Conserved strings in six Majorana fermions with five couplings

The γᵢ are Hermitian, with γᵢγⱼ + γⱼγᵢ = 2δᵢⱼ, and act on 8 states, of both fermion parities. A string is a Hermitian product such as iγ₁γ₂, and squares to 1. Find the lowest eigenvalue E₀, and the next, of
  (a) H = iγ₁γ₄ + iγ₂γ₅ − γ₁γ₂γ₃γ₅ + γ₂γ₃γ₄γ₅ − 2γ₂γ₄γ₅γ₆
  (b) H = 3iγ₁γ₄ − iγ₂γ₅ + γ₁γ₂γ₃γ₅ + γ₂γ₃γ₄γ₅ + 3γ₂γ₄γ₅γ₆
  (c) H = iγ₁γ₄ + 2iγ₂γ₅ − 4γ₁γ₂γ₃γ₅ + 4γ₂γ₃γ₄γ₅ − 4γ₂γ₄γ₅γ₆

Lower bounds are rounded down. Percentages come from the rounded numbers as printed.

(a) A sum Σ aP of mutually anticommuting strings squares to Σ a², so it is at least −√(Σ a²). Splitting the terms into such groups,
  iγ₁γ₄ + γ₂γ₃γ₄γ₅ − 2γ₂γ₄γ₅γ₆ ≥ −√(1 + 1 + 4) = −√6
  iγ₂γ₅ − γ₁γ₂γ₃γ₅ ≥ −2 (term by term)
and E₀ ≥ −2 − √6 ≥ −4.4495.

The independent strings q₁ = iγ₂γ₅ and q₂ = γ₁γ₃γ₄γ₆ commute with each other and with every term, so each can be set to ±1. Since γ₂γ₄γ₅γ₆ = −q₂·γ₁γ₂γ₃γ₅, iγ₂γ₅ = q₁,
  H = q₁ + iγ₁γ₄ + (−1 + 2q₂)γ₁γ₂γ₃γ₅ + γ₂γ₃γ₄γ₅.
Here iγ₁γ₄, γ₁γ₂γ₃γ₅ and γ₂γ₃γ₄γ₅ anticommute. In a sector their sum is traceless, and gives a square root with either sign.

Each row is a sector. Its lowest level is the constant, if any, minus the length of each vector of coefficients.
q₁ q₂ | constant | coefficients of iγ₁γ₄, γ₁γ₂γ₃γ₅, γ₂γ₃γ₄γ₅ | lowest level
+ + | 1 | (1, 1, 1) | 1 − √3 ≈ −0.732
+ − | 1 | (1, −3, 1) | 1 − √11 ≈ −2.317
− + | −1 | (1, 1, 1) | −1 − √3 ≈ −2.732
− − | −1 | (1, −3, 1) | −1 − √11 ≈ −4.317

Each choice of the q's and of the roots' signs holds one state. So E₀ = −1 − √11 ≈ −4.3166, with one state. The next level is −1 − √3, and the gap is −√3 + √11 ≈ 1.5846. The first bound was 3.1% too low.

(b) Grouping the terms,
  3iγ₁γ₄ + γ₂γ₃γ₄γ₅ + 3γ₂γ₄γ₅γ₆ ≥ −√(9 + 1 + 9) = −√19
  −iγ₂γ₅ + γ₁γ₂γ₃γ₅ ≥ −2 (term by term)
and E₀ ≥ −2 − √19 ≥ −6.3589.

As before,
  H = −q₁ + 3iγ₁γ₄ + (1 − 3q₂)γ₁γ₂γ₃γ₅ + γ₂γ₃γ₄γ₅.

q₁ q₂ | constant | coefficients of iγ₁γ₄, γ₁γ₂γ₃γ₅, γ₂γ₃γ₄γ₅ | lowest level
+ + | −1 | (3, −2, 1) | −1 − √14 ≈ −4.742
+ − | −1 | (3, 4, 1) | −1 − √26 ≈ −6.099
− + | 1 | (3, −2, 1) | 1 − √14 ≈ −2.742
− − | 1 | (3, 4, 1) | 1 − √26 ≈ −4.099

Each choice of the q's and of the roots' signs holds one state. So E₀ = −1 − √26 ≈ −6.0990, with one state. The next level is −1 − √14, and the gap is −√14 + √26 ≈ 1.3574. The first bound was 4.3% too low.

(c) Grouping the terms,
  iγ₁γ₄ − 4γ₁γ₂γ₃γ₅ + 4γ₂γ₃γ₄γ₅ ≥ −√(1 + 16 + 16) = −√33
  2iγ₂γ₅ − 4γ₂γ₄γ₅γ₆ ≥ −6 (term by term)
and E₀ ≥ −6 − √33 ≥ −11.7446.

As before,
  H = 2q₁ + iγ₁γ₄ + (−4 + 4q₂)γ₁γ₂γ₃γ₅ + 4γ₂γ₃γ₄γ₅.

q₁ q₂ | constant | coefficients of iγ₁γ₄, γ₁γ₂γ₃γ₅, γ₂γ₃γ₄γ₅ | lowest level
+ + | 2 | (1, 0, 4) | 2 − √17 ≈ −2.123
+ − | 2 | (1, −8, 4) | −7
− + | −2 | (1, 0, 4) | −2 − √17 ≈ −6.123
− − | −2 | (1, −8, 4) | −11

Each choice of the q's and of the roots' signs holds one state. So E₀ = −11, with one state. The next level is −7, and the gap is 4. The first bound was 6.8% too low.